Proving Temple's hypothesis for ¹Σg⁺, ³Σu⁺ and ¹Σu⁺ in two electrons on four charges 1/2 (line with spacings R, 2R/3 and R, R = 3 bohr)

Two electrons move in the continuum around fixed point charges: X(1), X(2), X(3) and X(4) lie on a line in that order, with spacings R, 2R/3 and R, where R = 3. In atomic units Ĥ = h₁ + h₂ + 1/r₁₂, with h = −∇²/2 − (1/2)/r_X(1) − (1/2)/r_X(2) − (1/2)/r_X(3) − (1/2)/r_X(4). Energies omit the Coulomb energy among the centres, (1/4)/2 + 2·(1/4)/3 + 2·(1/4)/5 + (1/4)/8 ≈ 0.423. The point group is D∞h, of whose rotations about the z axis only multiples of 45° are used to sort the states. In each of the sectors ¹Σg⁺ (totally symmetric), ³Σu⁺ (transforming like z) and ¹Σu⁺, the levels are E₀ ≤ E₁ ≤ …, with each multiplet counted once. How much repulsion must a bound on E₁ keep for Temple's inequality to bound E₀?

Bounds are rounded outwards (lower ones and ρ down, upper ones up). Gaps and widths come from the printed numbers, and the gaps are rounded up.

For a normalized ψ of K symmetrized correlated Gaussians, λ = ⟨Ĥ⟩ is an upper bound and r = (Ĥ − λ)ψ is the residual. If λ < ρ ≤ E₁, then (Ĥ − E₀)(Ĥ − ρ) ≥ 0, which gives Temple's E₀ ≥ λ − ‖r‖²/(ρ − λ). Even with half its kinetic energy, h is certified to stay above −0.83. So with T the electrons' kinetic energy and any s > 0, Ĥ + c ≥ (T + s)/2 for c = 1.66 + s/2. Dividing the product by Ĥ + c discounts the residual's short wavelengths, and gives the weighted bound E₀ ≥ λ − μ(ρ + c)/(ρ − λ) for a certified μ ≥ 2⟨r|(T + s)⁻¹|r⟩. Both norms are rounded up far enough to cover the rounding of λ.

The states of h below −0.09 are counted by the eigenvalues above 1 of its Birman–Schwinger kernel. Expanding that in 1540 Sturmians, with a bound on the rest, shows that eigenvalue number 32 is at most 0.969, so there are only 31: 6×σg + 5×σu + 4×πu + 2×πg + 2×δg + δu + φu. Gaussian orbitals |i⟩ approximate those, and 2×πu + 2×σg + πg + 2×σu + δg more allow for correlation. Bounds on their residuals prove h ≥ Σ eᵢ|i⟩⟨i| − 0.09(1 − P), where P projects on all 43. These are the main ones used below, with their radius about the centre of charge, their mean inverse distance from each kind of centre (which shows where they sit) and their e:

orbital | √⟨r²⟩ | ⟨1/r_X(1)⟩ | ⟨1/r_X(2)⟩ | e
1σg | 2.40 | 0.27 | 0.60 | −0.6243
1σu | 3.90 | 0.37 | 0.35 | −0.4560
2σg | 4.82 | 0.36 | 0.30 | −0.3468
3σg | 6.1 | 0.18 | 0.21 | −0.2361
2σu | 7.0 | 0.20 | 0.25 | −0.2132
4σg | 9.8 | 0.14 | 0.15 | −0.1603
3σu | 8.1 | 0.19 | 0.17 | −0.1526
5σg | 12 | 0.11 | 0.12 | −0.1289
4σu | 13 | 0.11 | 0.13 | −0.1189
5σu | 15 | 0.11 | 0.09 | −0.0942

Without repulsion a configuration has its bare energy, the sum of its e. A state with an electron outside P is only known to lie above −0.6243 − 0.09 = −0.7143, a ceiling on every bound from these orbitals. Bazley's projection restores part of the repulsion: by Cauchy–Schwarz, 1/r₁₂ is at least the operator that is (Q r₁₂ Q)⁻¹ on a set Q of configurations and 0 elsewhere, so that replacement lowers every level. A bound is set either by an eigenvalue of the matrix inside Q or by something left outside. Q starts from the lowest two configurations. Each later step adds the lowest one outside if that holds the bound down, and otherwise the one that gains most at that step. The first few give a certificate: with their bare energies D on a diagonal and a rounded matrix M ≥ Q r₁₂ Q, completing squares in D + M⁻¹ − x leaves as many negative ones as there are eigenvalues below x. That is done with the exact M⁻¹ and shown rounded, without terms under 0.0005, and rounding M and x can leave it a little below the table's row for the same configurations. The conclusions use each table's last row, and not these short certificates. Each table also shows how far below λ the two bounds on E₀ fall with that ρ, rounded up.

¹Σg⁺ has 8·9/2 (σg⊗σg) + 7·8/2 (σu⊗σu) + 6·7/2 (πu⊗πu) + 3·4/2 (πg⊗πg) + 3·4/2 (δg⊗δg) + 1·2/2 (δu⊗δu) + 1·2/2 (φu⊗φu) = 99 configurations. With K = 256 (98 s), λ = −0.91302385, ‖r‖² = 0.000769, s = 0.5, c = 1.91 and μ = 2.51×10⁻⁷.

added to Q | its bare energy | ρ set by | ρ | ρ − λ | Temple gap | weighted gap
nothing |  | 1σg 2σg | −0.972 | −0.05897615 | no bound | no bound
(1σg)² | −0.6243 − 0.6243 = −1.2486 | Q's matrix | −0.922 | −0.00897615 | no bound | no bound
1σg 2σg | −0.6243 − 0.3468 = −0.9711 | (1σu)² | −0.912 | 0.00102385 | 0.752 | 0.00024467
(1σu)² | −0.4560 − 0.4560 = −0.9120 | 1σg 3σg | −0.861 | 0.05202385 | 0.0148 | 0.00000507
1σg 3σg | −0.6243 − 0.2361 = −0.8604 | 1σg 4σg | −0.785 | 0.12802385 | 0.00601 | 0.00000221
1σg 4σg | −0.6243 − 0.1603 = −0.7846 | 1σg 5σg | −0.754 | 0.15902385 | 0.00484 | 0.00000183
1σg 5σg | −0.6243 − 0.1289 = −0.7532 | Q's matrix | −0.749 | 0.16402385 | 0.00469 | 0.00000178
all 99 |  | Q's matrix | −0.738 | 0.17502385 | 0.00440 | 0.00000169

In this order it takes two configurations to lift ρ above λ. For the first three, with x = −0.746:

rows of M | rows of M⁻¹, to four decimals | diagonal of D + M⁻¹ − x
3.07  −0.91  0.66 | 0.3496  0.0575  −0.0316 | −0.1530
−0.91  4.82  −1.30 | 0.0575  0.2328  0.0537 | 0.0077
0.66  −1.30  4.93 | −0.0316  0.0537  0.2212 | 0.0552

The quadratic form is about −0.153(v₁ − 0.375v₂ + 0.207v₃)² + 0.0618(v₃ + 0.677v₂)² + 0.0010v₂². Outside Q nothing is below 1σg 3σg at −0.8604, so E₁ ≥ −0.8604.

³Σu⁺ has 8·7 (σg⊗σu) + 6·3 (πu⊗πg) + 3·1 (δg⊗δu) = 77 configurations. With K = 256 (97 s), λ = −0.86579068, ‖r‖² = 0.000652, s = 0.5, c = 1.91 and μ = 2.29×10⁻⁷.

added to Q | its bare energy | ρ set by | ρ | ρ − λ | Temple gap | weighted gap
nothing |  | 1σg 2σu | −0.838 | 0.02779068 | 0.0235 | 0.00000884
1σg 1σu | −0.6243 − 0.4560 = −1.0803 | 1σg 2σu | −0.838 | 0.02779068 | 0.0235 | 0.00000884
1σg 2σu | −0.6243 − 0.2132 = −0.8375 | 1σu 2σg | −0.803 | 0.06279068 | 0.0104 | 0.00000404
1σu 2σg | −0.4560 − 0.3468 = −0.8028 | 1σg 3σu | −0.777 | 0.08879068 | 0.00735 | 0.00000293
1σg 3σu | −0.6243 − 0.1526 = −0.7769 | 1σg 4σu | −0.744 | 0.12179068 | 0.00536 | 0.00000220
1σg 4σu | −0.6243 − 0.1189 = −0.7432 | 1σg 5σu | −0.719 | 0.14679068 | 0.00445 | 0.00000186
1σg 5σu | −0.6243 − 0.0942 = −0.7185 | ceiling | −0.715 | 0.15079068 | 0.00433 | 0.00000182

Dropping the repulsion already gives ρ > λ. For the first three, with x = −0.685:

rows of M | rows of M⁻¹, to four decimals | diagonal of D + M⁻¹ − x
4.88  −0.86  −1.31 | 0.2198  0.0243  0.0394 | −0.1755
−0.86  6.83  0.59 | 0.0243  0.1502  −0.0082 | −0.0023
−1.31  0.59  6.95 | 0.0394  −0.0082  0.1520 | 0.0342

The quadratic form is about −0.176(v₁ − 0.138v₂ − 0.224v₃)² + 0.0430(v₃ − 0.063v₂)² + 0.0009v₂². Outside Q nothing is below 1σg 3σu at −0.7769, so E₁ ≥ −0.7769.

¹Σu⁺ has 8·7 (σg⊗σu) + 6·3 (πu⊗πg) + 3·1 (δg⊗δu) = 77 configurations. With K = 256 (98 s), λ = −0.79485393, ‖r‖² = 0.000921, s = 0.5, c = 1.91 and μ = 5.00×10⁻⁷.

added to Q | its bare energy | ρ set by | ρ | ρ − λ | Temple gap | weighted gap
nothing |  | 1σg 2σu | −0.838 | −0.04314607 | no bound | no bound
1σg 1σu | −0.6243 − 0.4560 = −1.0803 | 1σu 2σg | −0.803 | −0.00814607 | no bound | no bound
1σg 2σu | −0.6243 − 0.2132 = −0.8375 | 1σu 2σg | −0.803 | −0.00814607 | no bound | no bound
1σu 2σg | −0.4560 − 0.3468 = −0.8028 | 1σg 3σu | −0.777 | 0.01785393 | 0.0516 | 0.00003173
1σg 3σu | −0.6243 − 0.1526 = −0.7769 | 1σg 4σu | −0.744 | 0.05085393 | 0.0182 | 0.00001147
1σg 4σu | −0.6243 − 0.1189 = −0.7432 | 1σg 5σu | −0.719 | 0.07585393 | 0.0122 | 0.00000786
1σg 5σu | −0.6243 − 0.0942 = −0.7185 | ceiling | −0.715 | 0.07985393 | 0.0116 | 0.00000749

In this order it takes three configurations to lift ρ above λ. For the first three, with x = −0.66:

rows of M | rows of M⁻¹, to four decimals | diagonal of D + M⁻¹ − x
3.56  −1.17  0.52 | 0.3011  0.0489  −0.0281 | −0.1192
−1.17  6.71  −0.85 | 0.0489  0.1610  0.0272 | −0.0165
0.52  −0.85  4.09 | −0.0281  0.0272  0.2537 | 0.1109

The quadratic form is about −0.119(v₁ − 0.411v₂ + 0.236v₃)² + 0.118(v₃ + 0.134v₂)² + 0.0015v₂². Outside Q nothing is below 1σg 3σu at −0.7769, so E₁ ≥ −0.7769.

Below, E₀ is enclosed by λ and the smallest gap. Separate Ritz calculations bound E₁ from above. The width of E₀'s enclosure is given relative to the ionization energy (the ion's ground energy, from a separate trial function, less this level's upper bound: −0.624 + 0.913 = 0.289 for ¹Σg⁺, −0.624 + 0.865 = 0.241 for ³Σu⁺, −0.624 + 0.794 = 0.170 for ¹Σu⁺).

sector | leading configurations of E₀ → E₁ (uncertified) | E₀ | width | E₁ | E₁ − E₀
¹Σg⁺ | (1σg)² (74%) → 1σg 2σg (39%) | [−0.91302554, −0.91302385] | 0.00058% | [−0.738, −0.732] | [0.175, 0.182]
³Σu⁺ | 1σg 1σu (92%) → not identified | [−0.86579250, −0.86579068] | 0.00076% | [−0.715, −0.695] | [0.150, 0.171]
¹Σu⁺ | 1σg 1σu (75%) → not identified | [−0.79486142, −0.79485393] | 0.0044% | [−0.715, −0.686] | [0.079, 0.109]

The second Ritz value of ψ's Gaussians, −0.690 in ³Σu⁺ and −0.683 in ¹Σu⁺, is above E₁ and would be a false ρ. The lowest triplet is ³Σu⁺, as the same methods give ³Σg⁺ ≥ −0.7696, ³Πu ≥ −0.7303 and at least −0.7143 in every other sector.